NO¹⁴⁺ at a bond length of 0.6: a moment bootstrap for the energy, and which identities to add

An electron moves around two fixed nuclei on the z axis: A, of charge 8, at z = −0.3, and B, of charge 7, at z = 0.3. Its distances are a from A and b from B. E is the ground-state energy. In atomic units, without the constant Coulomb energy between A and B,
  H = −∇²/2 + V, with V = −8/a − 7/b.
A large variational calculation gives E ≈ −44.2037 (computed), and the continuum starts at 0. The task is to prove a lower bound without a basis set.

Use the prolate spheroidal coordinates λ = 5(a + b)/3 and μ = 5(a − b)/3, and let p = λ² − μ², so that λ ≥ 1, −1 ≤ μ ≤ 1 and V = 10μ/(3p) − 50λ/p. The lowest state is unique and has no nodes, so it is a function of λ and μ. With Δ = ∇²,
  |∇λ|² = 100(λ² − 1)/(9p), |∇μ|² = 100(1 − μ²)/(9p), ∇λ·∇μ = 0, Δλ = 200λ/(9p), Δμ = −200μ/(9p).

Let ψ be the lowest state, ⟨X⟩ the mean of X with weight |ψ|², and g = ∇ ln ψ. For any function f, ⟨f(H − E)⟩ = 0, which after integrating by parts reads
  ⟨f|g|²/2 + f(V − E) − Δf/4⟩ = 0.
For any vector field Y, integrating by parts gives
  ⟨Y·g + div Y/2⟩ = 0,
where div(h∇v) = ∇h·∇v + hΔv. Here Y and ∇f must stay bounded near the charges, have no jumps, and grow at most like a power, so that no boundary term is left. The bootstrap keeps a few of these identities, forgets that they come from a wave function, and allows any probability distribution of the configuration and of g that satisfies them. The bound is the lowest energy of any allowed distribution. An identity that this distribution already satisfies can't improve it alone. One that it violates may not either, if other distributions tie with it. To prove a bound, add the identities with multipliers, so that f and Y become sums. Completing the square in g gives
  ⟨f(V − E) − Δf/4 + div Y/2 − |Y|²/(2f)⟩ ≤ 0, provided that f ≥ 0.
So if the function in these brackets is nowhere negative with E₀ in place of E, then (E − E₀)⟨f⟩ ≥ 0, and E ≥ E₀. “Proved” means that this was verified rigorously for all configurations by Bernstein subdivision. Proved bounds are rounded down, and the gaps and their percentages come from the bounds and E as printed. Limits are for ε → 0⁺, and a vanishing probability can still add to a mean that is large there. The distributions are rounded, so they meet even the kept identities only to within about 3% of their terms.

Each round scans a list of 28 simple identities for single additions, taking each f with its matching Y. It also looks for groups, by adding all the identities up to some degree and, if they gain, dropping the least useful in turn. It sets aside additions that gain too little, are numerically doubtful, or would bring more than 6 new identities or 17 in all. Of the rest it keeps the one with the largest estimate of ln(old gap/new gap)/(n + 1), even if another has a better bound. Here n is the number of identities added, and the gap is to the computed E. Any other additions shown are picked afterwards, and only if their bounds are worse and don't nearly tie. The tests on the distributions also come afterwards, and play no part in the choice.

Start with (1) and (2):
  (1) f = 1: ⟨|g|²⟩/2 + 10⟨μ/p⟩/3 − 50⟨λ/p⟩ − E = 0.
  (2) Y = ∇λ: ⟨∇λ·g⟩ + 100⟨λ/p⟩/9 = 0.
With f = 1 and Y = 4.8∇λ, E ≥ −128 is proved, which leaves a gap of 84 to the computed E.
The allowed distribution with the lowest energy is about this one (computed), which no wave function has:
  probability 1 at λ = 1/ε + 1, μ = 0 (far away, in the midplane), with g = −4.8∇λ
  probability 9.6ε at λ = 1, μ = ε − 1 (at A), with g = −4.8∇λ

Round 1. Some of the candidate identities, tested on this distribution with E = −128:
  (3) Y = μ∇μ: ⟨μ∇μ·g⟩ + 50⟨1/p⟩/9 − 50⟨μ²/p⟩/3 = 0.
    Here the left side is 0 + 26.7 − 80.0 ≈ −53.3.
  (4) Y = λμ∇μ: ⟨λμ∇μ·g⟩ + 50⟨λ/p⟩/9 − 50⟨λμ²/p⟩/3 = 0.
    Here the left side is 0 + 26.7 − 80.0 ≈ −53.3.
  (5) Y = ∇μ: ⟨∇μ·g⟩ − 100⟨μ/p⟩/9 = 0.
    Here the left side is 0 + 53.3 ≈ 53.3.
Adding identities to those kept so far would give (computed):
  (3): E ≥ −50
  (4): E ≥ −51
  (5): E ≥ −112
Keep (3). With f = 1 and Y = 2.73∇λ − 2.4μ∇μ, E ≥ −49.6 is proved, which leaves a gap of 5.4.
The allowed distribution with the lowest energy is about this one (computed), which no wave function has:
  probability 1 at λ = 1.2, μ = −0.83 (0.11 from A), with g = −2.73∇λ − 1.99∇μ

Round 2. Some of the candidate identities, tested on this distribution with E = −49.6:
  (6) f = λμ: ⟨λμ|g|²⟩/2 + 10⟨λμ²/p⟩/3 − 50⟨λ²μ/p⟩ − E⟨λμ⟩ = 0.
    Here the left side is −33.2 + 3.7 + 79.6 − 49.4 ≈ 0.7.
  (7) Y = λμ∇λ: ⟨λμ∇λ·g⟩ + 50⟨λ²μ/p⟩/3 − 50⟨μ/p⟩/9 = 0.
    Here the left side is 17.7 − 26.5 + 6.1 ≈ −2.7.
  (8) Y = μ³∇μ: ⟨μ³∇μ·g⟩ + 50⟨μ²/p⟩/3 − 250⟨μ⁴/p⟩/9 = 0.
    Here the left side is 5.2 + 15.3 − 17.6 ≈ 2.9.
  (9) Y = μ∇λ: ⟨μ∇λ·g⟩ + 100⟨λμ/p⟩/9 = 0.
    Here the left side is 14.7 − 14.7 ≈ 0.0.
  (5) as above.
    Here the left side is −9.2 + 12.3 ≈ 3.1.
  (10) Y = λ∇μ: ⟨λ∇μ·g⟩ − 100⟨λμ/p⟩/9 = 0.
    Here the left side is −11.0 + 14.7 ≈ 3.7.
Adding identities to those kept so far would give (computed):
  (6) and (7): no gain (meaning under about 1% of what is left to gain)
  (8): E ≥ −46.9
  (9): no gain
  (5): E ≥ −48.3
  (10): E ≥ −48.4
Keep (8). With f = 1 and Y = 2.62∇λ + (μ³ − 3.21μ)∇μ, E ≥ −47 is proved, which leaves a gap of 2.8.
The allowed distribution with the lowest energy is about this one (computed), which no wave function has:
  probability 0.82 at λ = 1.208, μ = −0.69 (0.16 from A), with g = −2.62∇λ − 1.89∇μ
  probability 0.18 at λ = 1.21, μ = −1 (on the axis, 0.063 from A), with g = −2.62∇λ − 2.21∇μ

Round 3. Some of the candidate identities, tested on this distribution with E = −47:
  (5) as above.
    Here the left side is −9.2 + 10.7 ≈ 1.5.
  (9) as above.
    Here the left side is 12.9 − 12.9 ≈ 0.0.
  (11) f = λ: ⟨λ|g|²⟩/2 − 50⟨λ/p⟩/9 − 50⟨λ²/p⟩ + 10⟨λμ/p⟩/3 − E⟨λ⟩ = 0.
    Here the left side is 36.4 − 8.2 − 89.2 − 3.9 + 56.8 ≈ −8.1.
  (12) Y = λ∇λ: ⟨λ∇λ·g⟩ + 50⟨λ²/p⟩/3 − 50⟨1/p⟩/9 = 0.
    Here the left side is −19.8 + 29.7 − 6.8 ≈ 3.1.
  (13) f = μ: ⟨μ|g|²⟩/2 + 50⟨μ/p⟩/9 − 50⟨λμ/p⟩ + 10⟨μ²/p⟩/3 − E⟨μ⟩ = 0.
    Here the left side is −22.9 − 5.4 + 58.2 + 2.6 − 35.1 ≈ −2.6.
  (10) as above.
    Here the left side is −11.1 + 12.9 ≈ 1.8.
  (14) Y = μ²∇μ: ⟨μ²∇μ·g⟩ + 100⟨μ/p⟩/9 − 200⟨μ³/p⟩/9 = 0.
    Here the left side is −4.4 − 10.7 + 14.7 ≈ −0.4.
Adding identities to those kept so far would give (computed):
  (11) and (12): no gain
  (5): E ≥ −46.45
  (10): E ≥ −46.56
  (14): E ≥ −46.81
  (5), (9) and (13): E ≥ −45.46
Keep (5), (9) and (13). Leaving one of them out would give, for example (computed):
  (5) and (9) alone: E ≥ −46.45
  (5) and (13) alone: E ≥ −46.43
With f = 1 − 0.31μ and Y = (2.57 − 0.8μ)∇λ + (0.7 − 2.72μ + 0.6μ³)∇μ, E ≥ −45.5 is proved, which leaves a gap of 1.3.
The allowed distribution with the lowest energy is about this one (computed), which no wave function has:
  probability 0.66 at λ = 1.215, μ = −0.65 (0.17 from A), with g = −2.57∇λ − 1.92∇μ
  probability 0.18 at λ = 1.213, μ = 0.82 (0.12 from B), with g = −2.57∇λ + 1.61∇μ
  probability 0.16 at λ = 1.21, μ = −1 (on the axis, 0.063 from A), with g = −2.57∇λ − 2.15∇μ

Round 4. Some of the candidate identities, tested on this distribution with E = −45.5:
  (15) Y = μ³∇λ: ⟨μ³∇λ·g⟩ + 100⟨λμ³/p⟩/9 = 0.
    Here the left side is 5.24 − 5.28 ≈ −0.04.
  (6) as above.
    Here the left side is −16.7 + 3.1 + 41.7 − 24.4 ≈ 3.7.
  (7) as above.
    Here the left side is 9.2 − 13.9 + 3.2 ≈ −1.5.
  (16) f = μ³: ⟨μ³|g|²⟩/2 − 50⟨μ/p⟩/3 + 100⟨μ³/p⟩/3 − 50⟨λμ³/p⟩ + 10⟨μ⁴/p⟩/3 − E⟨μ³⟩ = 0.
    Here the left side is −8.2 + 9.5 − 13.1 + 23.8 + 1.9 − 11.0 ≈ 2.9.
  (10) as above.
    Here the left side is −7.77 + 7.64 ≈ −0.13.
  (17) f = μ²: ⟨μ²|g|²⟩/2 − 50⟨1/p⟩/9 + 50⟨μ²/p⟩/3 − 50⟨λμ²/p⟩ + 10⟨μ³/p⟩/3 − E⟨μ²⟩ = 0.
    Here the left side is 17.0 − 6.6 + 12.7 − 46.1 − 1.3 + 25.5 ≈ 1.2.
  (18) Y = μ²∇λ: ⟨μ²∇λ·g⟩ + 100⟨λμ²/p⟩/9 = 0.
    Here the left side is −10.2 + 10.2 ≈ 0.0.
Adding identities to those kept so far would give (computed):
  (6) and (7): no gain
  (15) and (16): E ≥ −44.97
  (10): no gain
  (17) and (18): E ≥ −45.15
Keep (15) and (16). Leaving one of them out would give, for example (computed):
  (15) alone: no gain
  (16) alone: E ≥ −45.40
With f = 1 − 0.457μ + 0.32μ³ and Y = (2.54 − 1.16μ + 0.8μ³)∇λ + (0.82 − 2.995μ + 0.96μ³)∇μ, E ≥ −45 is proved, which leaves a gap of 0.80.
One more round was tried, but did not end in a better proved bound.

With 9 identities, the gap is 0.95% of the first one, and 1.8% of the binding energy.